Two-electron density-matrix bounds for the borylmethyl anion (H₂BCH₂⁻) with B–C at 1.8 Å, (8e, 8o)

The model geometry is planar C2v, with these bond lengths in Å: B–C 1.46; C–H1, C–H2 1.10; B–H3, B–H4 1.24. Angles: H1–C–B 124°, H3–B–C 122°. From there B–C is set to 1.8 Å, the pieces moving rigidly. H is the Coulomb Hamiltonian of 8 electrons in the 8 natural orbitals of a ¹A₁ CASSCF/cc-pVDZ solution, with 4 inner orbitals (3 a₁, 1 b₂) kept full. This finite model is defined by its integrals in double precision, and its lower bounds say nothing about the continuum.

Orbitals (C2v labels; main atomic weights):
1 (a₁): σ(C–H); H1/H2 1s 45%, C 2s 42%
2 (b₂): σ(C–H); C 2p 50%, H1/H2 1s 49%
3 (a₁): σ(B–C); C 2p 44%, B 2p 30%
4 (b₁): π(B–C); C 2p 63%, B 2p 35%
5 (b₁): π*(B–C); B 2p 57%, C 2p 37%
6 (a₁): σ*(B–C); B 2p 30%, C 2s 24%, B 2s 23%
7 (a₁): σ*(C–H); H1/H2 1s 49%, C 2p 25%
8 (b₂): σ*(C–H); H1/H2 1s 46%, C 2p 42%, non-valence 11%

The determinant Φ with occupations |22220000⟩ lies at −64.7664 hartree. E is H's lowest singlet eigenvalue, in millihartree (mEh) from there, and −E will be called the correlation energy. How closely does each positivity condition bound E, and what does it forbid?

Energy bounds are rounded outwards (lower ones down, upper ones up). The gaps and percentages that follow come from the printed numbers, and are rounded down where marked ≥.

⟨H⟩ is linear in the one- and two-electron density matrices (the moments), so its minimum under conditions that every state obeys is a lower bound, here certified in interval arithmetic. The minimizing moments are called the optimum. With annihilators a, occupations n = a†a and their total N, ⟨B†B⟩ ≥ 0 for any linear combination B of monomials aa (D), a†a† (Q) or a†a (G). For aaa (T1) or a†aa (T2), the three-electron terms cancel in ⟨B†B + BB†⟩ ≥ 0. The moments are spin-invariant, and obey the sum rules ⟨X(N − 8)⟩ = ⟨XS_z⟩ = 0 for X = 1 or a†a. So the 8 electrons form 10 singlet and 18 triplet pairs, as do the 8 holes. The 352 distinct moments fill blocks of these sizes.
operators | A₁ | A₂ | B₁ | B₂
D, Q, spin 0 | 16 | 4 | 8 | 8
D, Q, spin 1 | 8 | 4 | 8 | 8
G, spin 0 | 24 | 8 | 16 | 16
G, spin 1 | 24 | 8 | 16 | 16
T1, spin 1/2 | 52 | 32 | 42 | 42
T1, spin 3/2 | 12 | 16 | 14 | 14
T2, spin 1/2 | 160 | 96 | 128 | 128
T2, spin 3/2 | 64 | 48 | 56 | 56

H couples Φ by V = 122 mEh to a function with occupations |22202000⟩ that lies Δ = 475 above it, so those two alone reach about Δ/2 − √(V² + Δ²/4) = −30. Full CI (492 ¹A₁ functions) gives a state Ψ with the leading weights |22220000⟩ 0.912, |22202000⟩ 0.036, |22111100⟩ 0.015, |22020200⟩ 0.0067, |11220011⟩ 0.0053, |20220002⟩ 0.0036 and occupations 1.979, 1.975, 1.962, 1.901, 0.099, 0.039, 0.024, 0.022. Ψ proves E ≤ −111.912 and is numerically exact, so a lower bound's gap to that is its own slack. Among cheaper upper bounds, CISD (51 functions) gives −103.8, CISDT (159 functions) gives −104.3 and CISDTQ (333 functions) gives −111.66.

In the ladder, Pauli caps each spin orbital at one electron. An eigenvalue is the least value of a condition's mean square over B with coefficients of norm 1, and the last column has those below −10⁻⁵ of the next two conditions, at each optimum.
conditions | E ≥ | gap | gap over −E | seconds | eigenvalues
D | −3390 | 3278.088 | 2929% | 0.07 | Q −2.5, G −9.6
D+Pauli | −2233 | 2121.088 | 1895% | 0.07 | Q −1.0, G −3.5
DQ | −673 | 561.088 | 501% | 0.1 | G −1.8, T1 −0.29
DG | −131.90 | 19.988 | 18% | 0.1 | Q −0.046, T1 −0.043
DQG | −127.84 | 15.928 | 14% | 0.2 | T1 −0.012, T2 −0.015
DQG+T1 | −116.55 | 4.638 | 4.1% | 0.5 | T2 −0.0029
DQG+T2 | −112.534 | 0.622 | 0.56% | 2.9 | –
DQG+T1+T2 | −112.534 | 0.622 | 0.56% | 3.0 | –

D alone lets orbital 1 [σ(C–H)] hold 3.45 electrons, and Pauli closes 35% of the D gap.

The D+Pauli optimum violates Q, for example on orbitals 1, 2 [σ(C–H)]. Take B₁ = a†₂↑a†₂↓ and B₂ = a†₁↑a†₁↓.
rounded mean of | Ψ | D+Pauli
B₁†B₁ = (1−n₂↑)(1−n₂↓) = 1 − n₂↑ − n₂↓ + n₂↑n₂↓ | 0.006 | 0.332
B₂†B₂ = (1−n₁↑)(1−n₁↓) = 1 − n₁↑ − n₁↓ + n₁↑n₁↓ | 0.004 | −0.087
B₁†B₂ = a₂↓a₂↑a†₁↑a†₁↓ = a†₁↑a†₁↓a₂↓a₂↑ | 0.004 | −1.088
The last column's −0.087 for B₂ is already impossible, and the cross term makes it worse. For B = B₁ + B₂, ⟨B†B⟩ = 0.332 − 0.087 − 2×1.088 = −1.931, against 0.018 in Ψ. In all, Q closes 74% of the D+Pauli gap. Imposing this 2×2 block alone gives E ≥ −2028, or 13% of the gain from Q. All of Q on these 2 orbitals gives E ≥ −1772, or 30% of that gain.

The DQ optimum violates G, for example on orbitals 6 [σ*(B–C)] and 7 [σ*(C–H)]. For B = a†₇↑a₆↓, B†B = n₆↓(1−n₇↑) = n₆↓ − n₆↓n₇↑ has the mean 0.019 in Ψ, but −0.103 in that optimum. In all, G closes 97% of the DQ gap. Imposing this inequality alone gives E ≥ −670, or 0.6% of the gain from G. All of G on these 2 orbitals gives E ≥ −669, or 0.7% of that gain.

The DG optimum violates Q, for example on orbitals 2 [σ(C–H)], 4 [π(B–C)] and 5 [π*(B–C)]. Take B₁ = a†₅↑a†₅↓, B₂ = a†₄↑a†₄↓ and B₃ = a†₂↑a†₂↓.
rounded mean of | Ψ | DG
B₁†B₁ = (1−n₅↑)(1−n₅↓) = 1 − n₅↑ − n₅↓ + n₅↑n₅↓ | 0.939 | 0.939
B₂†B₂ = (1−n₄↑)(1−n₄↓) = 1 − n₄↑ − n₄↓ + n₄↑n₄↓ | 0.038 | 0.045
B₃†B₃ = (1−n₂↑)(1−n₂↓) = 1 − n₂↑ − n₂↓ + n₂↑n₂↓ | 0.006 | 0.008
B₁†B₂ = a₅↓a₅↑a†₄↑a†₄↓ = a†₄↑a†₄↓a₅↓a₅↑ | −0.187 | −0.200
B₁†B₃ = a₅↓a₅↑a†₂↑a†₂↓ = a†₂↑a†₂↓a₅↓a₅↑ | −0.003 | −0.026
B₂†B₃ = a₄↓a₄↑a†₂↑a†₂↓ = a†₂↑a†₂↓a₄↓a₄↑ | 0.001 | −0.020
For B = B₁ + 3B₂ + 3B₃, the last column gives ⟨B†B⟩ = 0.939 + 9×0.045 + 9×0.008 − 6×0.200 − 6×0.026 − 18×0.020 = −0.300, against 0.213 in Ψ. In all, Q closes 20% of the DG gap. Imposing this 3×3 block alone gives E ≥ −131.70, or 4.9% of the gain from Q. All of Q on these 3 orbitals gives E ≥ −131.68, or 5.4% of that gain.

The DQG optimum violates T1, for example on orbitals 1 [σ(C–H)] and 7, 8 [σ*(C–H)]. Take B₁ = a₈↓a₇↑a₁↑ and B₂ = a₈↑a₇↑a₁↓ (braces are anticommutators).
rounded mean of | Ψ | DQG
{B₁†, B₁} = n₁↑n₇↑n₈↓ + (1−n₁↑)(1−n₇↑)(1−n₈↓) = 1 − n₁↑ − n₇↑ − n₈↓ + n₁↑n₇↑ + n₁↑n₈↓ + n₇↑n₈↓ | 0.0042 | 0.0011
{B₂†, B₂} = n₁↓n₇↑n₈↑ + (1−n₁↓)(1−n₇↑)(1−n₈↑) | 0.0031 | −0.0004
{B₁†, B₂} = [n₇↑ + (1−n₇↑)]a†₁↑a†₈↓a₈↑a₁↓ = a†₁↑a†₈↓a₈↑a₁↓ | 0.0010 | 0.0022
The last column's −0.0004 for B₂ is already impossible, and the cross term makes it worse. For B = B₁ − B₂, ⟨B†B + BB†⟩ = 0.0011 − 0.0004 − 2×0.0022 = −0.0037, against 0.0053 in Ψ. In all, T1 closes 71% of the DQG gap. Imposing this 2×2 block alone gives E ≥ −127.78, or 0.5% of the gain from T1. All of T1 on these 3 orbitals gives E ≥ −127.77, or 0.6% of that gain.

The DQG optimum violates T2, for example on orbitals 3 [σ(B–C)], 5 [π*(B–C)] and 6 [σ*(B–C)]. Take B₁ = a†₅↑a₆↑a₃↑ and B₂ = a†₅↓a₆↑a₃↓.
rounded mean of | Ψ | DQG
{B₁†, B₁} = n₃↑(1−n₅↑)n₆↑ + (1−n₃↑)n₅↑(1−n₆↑) = n₅↑ − n₃↑n₅↑ + n₃↑n₆↑ − n₅↑n₆↑ | 0.0056 | 0.0018
{B₂†, B₂} = n₃↓(1−n₅↓)n₆↑ + (1−n₃↓)n₅↓(1−n₆↑) | 0.0056 | 0.0015
{B₁†, B₂} = −[n₆↑ + (1−n₆↑)]a†₃↑a†₅↓a₅↑a₃↓ = −a†₃↑a†₅↓a₅↑a₃↓ | −0.0026 | −0.0042
In the last column the cross term's size exceeds the Cauchy–Schwarz limit √(0.0018×0.0015) = 0.0016. For B = B₁ + B₂, ⟨B†B + BB†⟩ = 0.0018 + 0.0015 − 2×0.0042 = −0.0051, against 0.0060 in Ψ. In all, T2 closes 96% of the DQG gap. Imposing this 2×2 block alone gives E ≥ −127.79, or 0.3% of the gain from T2. All of T2 on these 3 orbitals gives E ≥ −127.68, or 1.0% of that gain.

The DQG+T1 optimum violates T2, for example on orbitals 1, 2 [σ(C–H)], 3 [σ(B–C)], 4 [π(B–C)] and 6 [σ*(B–C)]. Take B₁ = a†₁↓a₃↑a₁↑, B₂ = a†₄↓a₄↑a₃↑, B₃ = a†₆↓a₆↑a₃↑ and B₄ = a†₂↓a₃↑a₂↑.
rounded mean of | Ψ | DQG+T1
{B₁†, B₁} = n₁↑(1−n₁↓)n₃↑ + (1−n₁↑)n₁↓(1−n₃↑) = n₁↓ − n₁↑n₁↓ + n₁↑n₃↑ − n₁↓n₃↑ | 0.00601 | 0.00556
{B₂†, B₂} = n₃↑n₄↑(1−n₄↓) + (1−n₃↑)(1−n₄↑)n₄↓ | 0.00584 | 0.00553
{B₃†, B₃} = n₃↑n₆↑(1−n₆↓) + (1−n₃↑)(1−n₆↑)n₆↓ | 0.00460 | 0.00491
{B₄†, B₄} = n₂↑(1−n₂↓)n₃↑ + (1−n₂↑)n₂↓(1−n₃↑) | 0.00530 | 0.00454
{B₁†, B₂} = −[n₃↑ + (1−n₃↑)]a†₁↑a†₄↓a₄↑a₁↓ = −a†₁↑a†₄↓a₄↑a₁↓ | 0.00186 | 0.00244
{B₁†, B₃} = −[n₃↑ + (1−n₃↑)]a†₁↑a†₆↓a₆↑a₁↓ = −a†₁↑a†₆↓a₆↑a₁↓ | 0.00024 | 0.00012
{B₁†, B₄} = [n₃↑ + (1−n₃↑)]a†₁↑a†₂↓a₂↑a₁↓ = a†₁↑a†₂↓a₂↑a₁↓ | −0.00310 | −0.00290
{B₂†, B₃} = [n₃↑ + (1−n₃↑)]a†₄↑a†₆↓a₆↑a₄↓ = a†₄↑a†₆↓a₆↑a₄↓ | 0.00240 | 0.00315
{B₂†, B₄} = −[n₃↑ + (1−n₃↑)]a†₂↓a†₄↑a₄↓a₂↑ = −a†₂↓a†₄↑a₄↓a₂↑ | 0.00096 | 0.00133
{B₃†, B₄} = −[n₃↑ + (1−n₃↑)]a†₂↓a†₆↑a₆↓a₂↑ = −a†₂↓a†₆↑a₆↓a₂↑ | −0.00038 | −0.00102
For B = B₁ − B₂ + B₃ + B₄, the last column gives ⟨B†B + BB†⟩ = 0.00556 + 0.00553 + 0.00491 + 0.00454 − 2×0.00244 + 2×0.00012 − 2×0.00290 − 2×0.00315 − 2×0.00133 − 2×0.00102 = −0.00090, against 0.00483 in Ψ. In all, T2 closes 87% of the DQG+T1 gap. Imposing this 4×4 block alone gains next to nothing. All of T2 on these 5 orbitals gives E ≥ −116.51, or 1.0% of the gain from T2.

The optima's moments, here and above, are uncertified. In this selection, n with no arrow counts both spins, and S is an orbital's spin.
rounded mean of | Ψ | DQG+T1+T2 | DQG+T1 | DQG | DQ
n₁ | 1.979 | 1.979 | 1.978 | 1.971 | 1.734
n₂ | 1.975 | 1.975 | 1.973 | 1.972 | 1.730
n₃ | 1.962 | 1.960 | 1.958 | 1.957 | 1.730
n₄ | 1.901 | 1.900 | 1.896 | 1.890 | 1.734
n₅ | 0.099 | 0.100 | 0.102 | 0.109 | 0.266
n₆ | 0.039 | 0.040 | 0.043 | 0.044 | 0.267
n₇ | 0.024 | 0.024 | 0.027 | 0.029 | 0.270
n₈ | 0.022 | 0.022 | 0.024 | 0.028 | 0.270
a†₅↑a†₅↓a₄↓a₄↑ | −0.187 | −0.187 | −0.189 | −0.192 | −0.395
a†₆↑a†₆↓a₃↓a₃↑ | −0.086 | −0.088 | −0.091 | −0.097 | −0.149
a†₈↑a†₈↓a₂↓a₂↑ | −0.063 | −0.063 | −0.065 | −0.071 | −0.382
S₄·S₅ | −0.009 | −0.009 | −0.010 | −0.007 | 0.004
S₃·S₆ | −0.009 | −0.008 | −0.009 | −0.010 | −0.006

So −112.534 ≤ E ≤ −111.912. CISD provably holds at least 103.8/127.84 ≥ 81.1% of the correlation energy by DQG, and 103.8/112.534 ≥ 92.2% by DQG+T1+T2.